The vorticity at which a superconducting ring nucleates in a non-uniform field

The linearized Ginzburg–Landau operator H = (−i∇ − A)² acts on the continuum ring 2/3 < r < 1, with ψ = 0 at r = 2/3 and ∂ψ/∂r = 0 at r = 1. The field is B = 4 − 4r², in the hole too, plus a line of 2/3 flux quanta at the centre, so A_φ = (2/3)/r + 2r − r³. Which angular factor e^(imφ) has the lowest level E, and what is E?

Bounds are rounded outwards (lower ones down, upper ones up). Gaps come from the printed numbers.

The enclosed flux is Φ = 2/3 + 2r² − r⁴ quanta, and sector m has the potential (m − Φ)²/r². Since 110/81 ≤ Φ ≤ 5/3, any m < 1 or m > 2 has a higher potential everywhere than the nearer of those two, and can't be lowest. Put r = 2/3 + (1/3)x and call the radial function f(x). For f > 0 obeying the boundary conditions, a sector's lowest level lies within the range of Hf/f (Barta). When its numerator and denominator are expanded in x^j(1 − x)^(n − j), with n the larger degree, Hf/f is a weighted mean of the ratios of their coefficients. Numerical solutions suggest separating the sectors at 19.15.

m = 2: Hf = [−(26244 + 26244x + 6561x²)f″ − (13122 + 6561x)f′ + (2704 − 4160x + 2224x² + 352x³ − 500x⁴ + 16x⁵ + 76x⁶ + 16x⁷ + x⁸)f]/(2916 + 2916x + 729x²), with f′(1) = 0.
  f = x(68 − 17x − 17x² + 3x³ + x⁴), f′ = 68 − 34x − 51x² + 12x³ + 5x⁴,
  Hf/f = (3753056 + 2518626x − 447311x² − 840458x³ − 251593x⁴ + 6116x⁵ + 16676x⁶ − 1624x⁷ − 1948x⁸ − 45x⁹ + 107x¹⁰ + 19x¹¹ + x¹²)/(198288 + 148716x − 49572x² − 53217x³ − 729x⁴ + 5103x⁵ + 729x⁶).
The ratios are 3753056/198288 ≈ 18.93, 47555298/2528172 ≈ 18.81, 274959271/14673312 ≈ 18.74, 958883182/51253803 ≈ 18.71, 2245391300/119980278 ≈ 18.71, 3717626496/198255195 ≈ 18.75, 4459910058/237060594 ≈ 18.81, 3903543144/206624115 ≈ 18.89, 2471918904/130251888 ≈ 18.98, 1103404113/57894993 ≈ 19.06, 329146659/17217522 ≈ 19.12, 58818636/3074922 ≈ 19.13, 4751622/249318 ≈ 19.06, all below 19.15.

m = 1: Hf = [−(26244 + 26244x + 6561x²)f″ − (13122 + 6561x)f′ + (841 + 2320x + 1252x² − 944x³ − 662x⁴ + 16x⁵ + 76x⁶ + 16x⁷ + x⁸)f]/(2916 + 2916x + 729x²).
  f = x(36 − 9x − 10x² + 3x³), f′ = 36 − 18x − 30x² + 12x³,
  Hf/f = (2077308 + 1335663x − 495976x² − 380857x³ − 20896x⁴ + 19730x⁵ + 6380x⁶ − 2254x⁷ − 820x⁸ + 59x⁹ + 38x¹⁰ + 3x¹¹)/(104976 + 78732x − 29160x² − 26973x³ + 1458x⁴ + 2187x⁵).
The ratios are 2077308/104976 ≈ 19.79, 24186051/1233468 ≈ 19.61, 127112594/6531840 ≈ 19.46, 398016014/20574567 ≈ 19.35, 824868312/42825834 ≈ 19.26, 1187753004/61840341 ≈ 19.21, 1212168348/63198468 ≈ 19.18, 876442140/45697365 ≈ 19.18, 439762608/22903722 ≈ 19.20, 145742652/7575039 ≈ 19.24, 28689066/1487160 ≈ 19.29, 2538378/131220 ≈ 19.34, all above 19.15.

So the ground state has m = 2. Polynomials fitted to flatten Hf/f about the numerical energies, checked exactly, for it and for m = 1, which lies about 0.278 higher:
degree | E ≥ | E ≤ | m = 1 level ≥ | ≤ | E's gap/splitting | seconds
3 | 14.4 | 23.3 | 13.7 | 23.6 | 32 | 0.008
4 | 18.65 | 19.62 | 19.11 | 19.54 | 3.5 | 0.02
6 | 18.9801 | 18.9867 | 19.26110 | 19.26204 | 0.024 | 0.02
8 | 18.983333 | 18.983397 | 19.261536 | 19.261586 | 2.3e-4 | 0.03
11 | 18.98336409 | 18.98336433 | 19.261560915 | 19.261560926 | 8.6e-7 | 0.04

The candidate sectors' lowest levels are about 19.2616 (m = 1) and 18.9834 (m = 2).

The lowest sector as B is scaled, with the flux line fixed:
factor | m | lower | upper
0.3 | 1 | 18.7942 | 18.7943
0.55 | 1 | 18.8353 | 18.8354
0.85 | 1 | 19.0691 | 19.0692
1 | 2 | 18.9833 | 18.9834
1.1 | 2 | 18.9037 | 18.9038
So E is lower at factor 1 than at 0.85, although the field is stronger.